Order of two Bloch levels at Γ in a tetragonal lattice with space group P4/mbm

A particle in the infinite continuum has H = −∇² + V, with

V = 0.6 C₁ + 0.3 C₂
C₁ = cos z
C₂ = sin 2x sin y cos z − sin x sin 2y cos z

The coordinates are the phases bᵢ·r of the cell's reciprocal basis, so ∇² = ∂x² + ∂y² + 1.5∂z², with energies in units of ħ²b₁²/2m. Reciprocal vectors G = (h, j, l) have integer entries, and |G|² = h² + j² + 1.5l².

At Bloch vector k = (0, 0, 0), sector A is odd under (x, y, z) → (−x + π, y + π, z), (−y + π, −x + π, z) and (x + π, −y + π, −z). Sector B is even under (−y + π, −x + π, z) and (x, y, −z), and odd under (−x + π, y + π, z). Bound their lowest levels, E_A and E_B, and Δ = E_B − E_A.

Bounds are rounded outwards (lower ones down, upper ones up). Percentages, and bounds on Δ for this V, come from the printed numbers.

Term by term V ≥ −(0.6×1 + 0.3×2) = −1.2, and subdividing the cell proves V ≥ v = −1.07.

Sector A has symmetrized waves of kinetic energy 1, 2.5, 5, …, of which six are needed.

function | kinetic energy t | mean square
f₁ = cos x + cos y | 1 | 1
f₂ = cos x cos z + cos y cos z | 2.5 | 1/2
f₃ = cos x cos 2z + cos y cos 2z | 7 | 1/2
f₄ = sin 3x sin y − sin x sin 3y | 10 | 1/2
f₅ = sin 3x sin y cos z − sin x sin 3y cos z | 11.5 | 1/4
f₆ = sin 3x sin y cos 2z − sin x sin 3y cos 2z | 16 | 1/4

C₁f₁ = f₂
C₂f₁ = (1/2) f₅
Vf₁ = 0.6 f₂ + 0.15 f₅
C₁f₂ = (1/2) f₁ + (1/2) f₃
C₂f₂ = (1/4) f₄ + (1/4) f₆
Vf₂ = 0.3 f₁ + 0.3 f₃ + 0.075 f₄ + 0.075 f₆

So f₁ has energy θ = 1, and squared couplings (after normalization) w₂ = 0.6²/2 = 0.18 and w₅ = 0.15²/4 = 0.005625. Orthogonal to f₁ and f₂, H ≥ t + v ≥ 5 − 1.07 = 3.93. So E = 0.886 is a lower bound if the Schur complement of H − E on f₁ and f₂ is nonnegative. Each other function lowers that by at most the product of its couplings over t + v − E, which leaves [[a, b], [b, c]], with
a = 0.114 − 0.005625/9.544 ≥ 0.1134
c = 0.807 − 0.045/5.044 − 0.0028125/8.044 − (9/6400)/14.044 ≥ 0.7976
b = 0.3
As a > 0 and ac ≥ b², E_A ≥ 0.886. From above, f₁ + u f₂ has energy (1 + 0.6 u + 1.25 u²)/(1 + 0.5 u²), and u = −0.37 gives E_A ≤ 0.889.

Sector B starts at t = 1, 2, 2.5, …, of which twelve are needed.

function | t | mean square
g₁ = cos x − cos y | 1 | 1
g₂ = sin x sin y | 2 | 1/4
g₃ = cos x cos z − cos y cos z | 2.5 | 1/2
g₄ = sin x sin y cos z | 3.5 | 1/8
g₅ = cos x cos 2z − cos y cos 2z | 7 | 1/2
g₆ = sin 2x sin 2y | 8 | 1/4
g₇ = sin x sin y cos 2z | 8 | 1/8
g₈ = sin 2x sin 2y cos z | 9.5 | 1/8
g₉ = sin 3x sin y + sin x sin 3y | 10 | 1/2
g₁₀ = sin 3x sin y cos z + sin x sin 3y cos z | 11.5 | 1/4
g₁₁ = sin 2x sin 2y cos 2z | 14 | 1/8
g₁₂ = sin 3x sin y cos 2z + sin x sin 3y cos 2z | 16 | 1/4

C₁g₁ = g₃
C₂g₁ = g₄ − g₈ + (1/2) g₁₀
Vg₁ = 0.6 g₃ + 0.3 g₄ − 0.3 g₈ + 0.15 g₁₀
C₁g₃ = (1/2) g₁ + (1/2) g₅
C₂g₃ = (1/2) g₂ − (1/2) g₆ + (1/2) g₇ + (1/4) g₉ − (1/2) g₁₁ + (1/4) g₁₂
Vg₃ = 0.3 g₁ + 0.15 g₂ + 0.3 g₅ − 0.15 g₆ + 0.15 g₇ + 0.075 g₉ − 0.15 g₁₁ + 0.075 g₁₂

Here θ = 1, and w₃ = 0.6²/2 = 0.18, w₄ = 0.3²/8 = 0.01125, w₈ = 0.3²/8 = 0.01125 and w₁₀ = 0.15²/4 = 0.005625. Keeping g₁ and g₃, with E = 0.865 below 2 − 1.07:
a = 0.135 − 0.01125/1.565 − 0.01125/7.565 − 0.005625/9.565 ≥ 0.1257
c = 0.8175 − 0.005625/0.065 − 0.045/5.065 − 0.0084375/6.065 − 0.0028125/8.065 − 0.0028125/12.065 − (9/6400)/14.065 ≥ 0.72
b = 0.3
As a > 0 and ac ≥ b², E_B ≥ 0.865. From above, g₁ + u g₃ has energy (1 + 0.6 u + 1.25 u²)/(1 + 0.5 u²), and u = −0.37 gives E_B ≤ 0.889.

So far −0.024 ≤ Δ ≤ 0.003, which leaves the order open. Now let P project on a sector's n functions of least kinetic energy, listed above or not. Ritz's upper bound ignores the rest. Schur's lower bound keeps the couplings to them, but lowers V to −1.07 among them. Aronszajn's lowers W = V + 1.07 ≥ 0 to WP(PWP)⁻¹PW, and also bounds the second level, which Temple's inequality needs.

sector | n | Ritz (upper) | Schur | Aronszajn | Temple | (upper − best lower)/splitting | time
A | 1 | 1.00 | 0.73 | 0.77 | 0.77 | 3052% | 5 ms
A | 3 | 0.8884 | 0.8865 | 0.8865 | 0.8814 | 25% | 4 ms
A | 7 | 0.88732 | 0.88672 | 0.88673 | 0.88397 | 7.8% | 5 ms
A | 16 | 0.88677787 | 0.88677777 | 0.88677777 | 0.88677662 | 0.0013% | 6 ms
B | 1 | 1.00 | 0.73 | 0.77 | no bound | 3052% | 5 ms
B | 3 | 0.888 | 0.875 | 0.876 | 0.846 | 159% | 5 ms
B | 7 | 0.8815 | 0.8790 | 0.8790 | 0.8623 | 33% | 5 ms
B | 16 | 0.879305 | 0.879237 | 0.879238 | 0.878448 | 0.89% | 7 ms
B | 38 | 0.87924242 | 0.87924235 | 0.87924235 | 0.87924058 | 0.00093% | 9 ms

Hence −0.00753552 ≤ Δ ≤ −0.00753535, and B is lower. Among all the levels at this k (uncertified), E_A is band 5.

First-order perturbation theory gives Δ = 0, missing the splitting. Second order gives 1 − 0.18/1.5 − 0.005625/10.5 ≈ 0.87946 for A, which is provably too low, by about 97% of |Δ|. For B it gives 1 − 0.18/1.5 − 0.01125/2.5 − 0.01125/8.5 − 0.005625/10.5 ≈ 0.87364, which is provably too low, by about 74% of |Δ|.

By Hellmann–Feynman, ⟨C⟩ is a level's slope in that term's amplitude. Every term has mean 0 in f₁ and g₁. The means in the converged states are uncertified, and the last column is proved.

term | mean in state A | in state B | Δ without the term
C₁ | −0.35 | −0.36 | [−0.00583, −0.00582]
C₂ | −0.004 | −0.05 | [−0.000001, 0.000001]